Boundary terms in a cluster bound for the t–J model on a chain with pentagons and five sites per cell at n = 4/5

Spin-½ electrons move on an infinite one-dimensional lattice with sites A, B, C, D and E in each cell, and the operators c are projected so that no site is doubly occupied. Each cell's bonds, with the far end's cell offset in brackets, are of four types:
  α: A–C, D–E
  β: B–C, D–B(1)
  γ: C–D
  δ: C–D(1)
Coordination numbers are 1 for A and E, 2 for B, and 4 for C and D.

  H = Σ_bonds [−t T_ij + J(S_i·S_j − (1/4) n_i n_j)],

with T_ij = Σ_σ (c†_iσ c_jσ + h.c.), n_i = n_i↑ + n_i↓ and S_i the spin at i. Here t = −1 and J = 0.3. There are n = 4/5 electrons per site, or 4 per cell, and e is the ground-state energy per site.

Take the cluster A0 C0 D0 B1 C1 D1, with sites numbered 1 to 6 in that order. Sites are named by position, so B1 is site B of cell 1. Which equalities between the means of equivalent operators raise its lower bound on e most, starting from equal weights?

Bounds are rounded outwards (lower ones down, upper ones up). Gaps and percentages come from the printed numbers.

Averaging a ground state over the lattice's symmetries keeps its energy and gives equivalent terms equal means. The equivalent sites are A ~ E and C ~ D. So if a cluster operator h has the same total coefficient, for each type of term, as one cell of H − μ Σ n_i, then 5e − 4μ = ⟨h⟩, which is at least the lowest level λ of h over all sectors of particle number and Sᶻ. Each bound has its own best μ, and a cluster's means refer to a mixture of the lowest states of h with the right density. The cluster has the bonds α 12, β 34 45, γ 23 56, δ 26. Equal weights give
  h = 2 T_12 + (T_26 + T_34 + T_45) + 0.5(T_23 + T_56) + 0.6 S_1·S_2 − 0.15 n_1 n_2 + 0.3(S_2·S_6 + S_3·S_4 + S_4·S_5) − 0.075(n_2 n_6 + n_3 n_4 + n_4 n_5) + 0.15(S_2·S_3 + S_5·S_6) − 0.0375(n_2 n_3 + n_5 n_6) − μ[2 n_1 + n_4 + 0.5(n_2 + n_3 + n_5 + n_6)],
and e ≥ −0.6647 at μ ≈ 1.59. The largest sector has 90 states. Some of the means that should agree are (uncertified)
  T_34 −0.367, T_45 −0.386;
  S_3·S_4 −0.369, S_4·S_5 −0.309;
  n_3 n_4 0.616, n_4 n_5 0.598;
  T_23 −0.340, T_56 −0.364;
  S_2·S_3 −0.055, S_5·S_6 −0.158;
  n_2 n_3 0.406, n_5 n_6 0.497;
  n_2 0.554, n_3 0.784, n_5 0.767, n_6 0.685.

Upper bounds come from trial states. Uncorrelated sites, filled at random, have energy −0.0576. A Fermi sea with one fixed spin direction on each site (a net spin of 0.40 per site) gives e ≤ −0.4387. Matrix-product states of bond dimension 16, 40 and 100 give e ≤ −0.5429, −0.5486 and −0.5498, the last with Sᶻ = 1 per cell. A gap is the distance from a lower bound to −0.5498, relative to the energy −0.0576 + 0.5498 = 0.4922 gained over the uncorrelated sites.

If operators F and G are equivalent in the lattice, a multiple of F − G may be added to h, and the best one forces ⟨F⟩ = ⟨G⟩. We write S_ij = ½ c†_i σ c_j + h.c. (σ being the Pauli matrices). For the five types of operator whose means disagree most, among simple ones on up to three orbitals, imposing just the most violated relation gives
  n_3 − n_2, with mean 0.230: e ≥ −0.6578;
  n_3 n_6 − n_2 n_5, with mean 0.122: e ≥ −0.6627;
  n_4 n_6 − n_2 n_4, with mean 0.108: e ≥ −0.6626;
  S_2·S_3 − S_5·S_6, with mean 0.103: e ≥ −0.6629;
  n_3 n_4 n_6 − n_2 n_4 n_5, with mean 0.100: e ≥ −0.6631.
Each step below makes such trials and keeps the best, reoptimizing all coefficients. An arrow is a translation, and ~ another symmetry.
step | F | G | their sites | ⟨F⟩, ⟨G⟩ before | both after | lower bound | its rise as a share of the starting gap
1 | n_3 | n_2 | D0 ~ C0 | 0.784, 0.554 | 0.651 | −0.6578 | 6.0%
2 | n_5 | n_2 | C1 → C0 | 0.764, 0.651 | 0.688 | −0.6556 | 1.9%
3 | S_6·S_45 | S_2·S_34 | D1 B1 C1 ~ C0 D0 B1 | 0.119, 0.039 | 0.065 | −0.6542 | 1.2%
4 | T_23 | T_56 | C0 D0 → C1 D1 | −0.355, −0.425 | −0.390 | −0.6537 | 0.4%
5 | n_6 S_2·S_3 | n_2 S_5·S_6 | D1 C0 D0 ~ C0 C1 D1 | −0.038, −0.076 | −0.048 | −0.6527 | 0.9%
6 | n_3 S_2·S_5 | n_5 S_3·S_6 | D0 C0 C1 ~ C1 D0 D1 | −0.013, −0.043 | −0.024 | −0.6521 | 0.5%
7 | n_4 S_2·S_3 | n_4 S_5·S_6 | B1 C0 D0 ~ B1 C1 D1 | −0.055, −0.084 | −0.067 | −0.6514 | 0.6%
8 | T_36 | T_25 | D0 D1 ~ C0 C1 | 0.070, 0.033 | 0.051 | −0.6513 | 0.1%
9 | S_2·S_56 | S_6·S_23 | C0 C1 D1 ~ D1 C0 D0 | 0.062, 0.048 | 0.056 | −0.6510 | 0.3%
10 | S_4·S_23 | S_4·S_56 | B1 C0 D0 ~ B1 C1 D1 | 0.146, 0.130 | 0.141 | −0.6508 | 0.2%
11 | n_2 T_35 | n_6 T_35 | C0 D0 C1 ~ D1 D0 C1 | 0.383, 0.370 | 0.381 | −0.6506 | 0.2%
12 | n_5 T_36 | n_3 T_25 | C1 D0 D1 ~ D0 C0 C1 | 0.133, 0.124 | 0.124 | −0.6505 | 0.1%
13 | n_5 S_2·S_3 | n_3 S_5·S_6 | C1 C0 D0 ~ D0 C1 D1 | −0.056, −0.062 | −0.059 | −0.6504 | 0.1%
14 | n_6 S_3·S_5 | n_2 S_3·S_5 | D1 D0 C1 ~ C0 D0 C1 | −0.079, −0.083 | −0.081 | −0.6503 | 0.1%

At step 3 the largest mismatch, 0.091 between n_6 T_23 and n_2 T_56, would have gained 0.0008, against 0.0014 for the one kept. Steps 3, 5, 6, 7, 8, 9, 10, 11, 12, 13 and 14 bring in operators that h did not contain. Rounded to three decimals, the final certificate, at μ = 1.681, adds to h
  0.15(n_3 − n_2) + 0.182(n_5 − n_2) + 0.339(S_6·S_45 − S_2·S_34) + 0.036(T_23 − T_56) − 0.039(n_6 S_2·S_3 − n_2 S_5·S_6) + 0.486(n_3 S_2·S_5 − n_5 S_3·S_6) + 0.239(n_4 S_2·S_3 − n_4 S_5·S_6) + 0.028(T_36 − T_25) + 0.388(S_2·S_56 − S_6·S_23) + 0.258(S_4·S_23 − S_4·S_56) + 0.079(n_2 T_35 − n_6 T_35) + 0.224(n_5 T_36 − n_3 T_25) + 0.105(n_5 S_2·S_3 − n_3 S_5·S_6) + 0.126(n_6 S_3·S_5 − n_2 S_3·S_5).
With 0, 1, 2, … electrons the lowest levels are about 0.00, −4.64, −7.37, −9.09, −9.975, −9.976, −9.976. The proved minimum gives e ≥ [−9.9758 + 1.681 × 4]/5 ≥ −0.6504. A separate certificate, not shown, has less rounded coefficients, and its own minimum over all particle numbers gives −0.6503.

Optimizing the weights of H's terms imposes 9 relations and gives −0.6525. Whole families add to that:
family | more relations | lower bound | share of that gap closed
+ n_k S_i·S_j | 14 | −0.6509 | 1.6%
+ S_k·S_ij | 14 | −0.6511 | 1.4%
+ n_k T_ij | 14 | −0.6512 | 1.3%
+ T_ij | 2 | −0.6517 | 0.8%
+ S_i·S_j | 2 | −0.6518 | 0.7%
+ n_i n_j | 2 | −0.6524 | 0.1%
+ n_k n_i n_j | 4 | −0.6524 | 0.1%
+ the families on up to two orbitals together | 6 | −0.6511 | 1.4%
+ the families on up to three orbitals together | 52 | −0.6497 | 2.7%
The single families' largest mismatches at the optimized weights are n_3 S_2·S_5 −0.014 against n_5 S_3·S_6 −0.041; S_6·S_23 0.072 against S_2·S_56 0.043; n_4 T_36 0.108 against n_4 T_25 0.040; T_36 0.078 against T_25 0.006; S_2·S_5 0.0004 against S_3·S_6 −0.019; n_4 n_6 0.533 against n_2 n_4 0.529; n_4 n_5 n_6 0.292 against n_2 n_3 n_4 0.287.
The last row took 2 s from a warm start, and the 14 chosen relations reach 96% of its gain over their starting point.

The gap 0.0999 of the best bound splits among the terms of H by the difference of their uncertified means:
term | coefficient per site | mean in the bound | in the best trial state | part of the gap
T_ij on α bonds | 0.4 | −0.3041 | −0.3214 | −0.0069
S_i·S_j on α bonds | 0.12 | −0.3509 | −0.1604 | 0.0229
T_ij on β bonds | 0.4 | −0.5020 | −0.3808 | 0.0485
S_i·S_j on β bonds | 0.12 | −0.2934 | −0.1746 | 0.0143
T_ij on γ bonds | 0.2 | −0.3783 | −0.4677 | −0.0179
T_ij on δ bonds | 0.2 | −0.5821 | −0.4061 | 0.0352
S_i·S_j on δ bonds | 0.06 | −0.1323 | −0.0560 | 0.0046
Five smaller terms, not listed, make up −0.0007. These approximate parts add up to 0.1000.

Result: −0.6497 ≤ e ≤ −0.5498, a gap of 20%. The lower bound comes from adding the families on up to three orbitals together, by a separate certificate that is not shown. The best mean-field energy found, −0.4387, is too high by 0.1111 to 0.2110.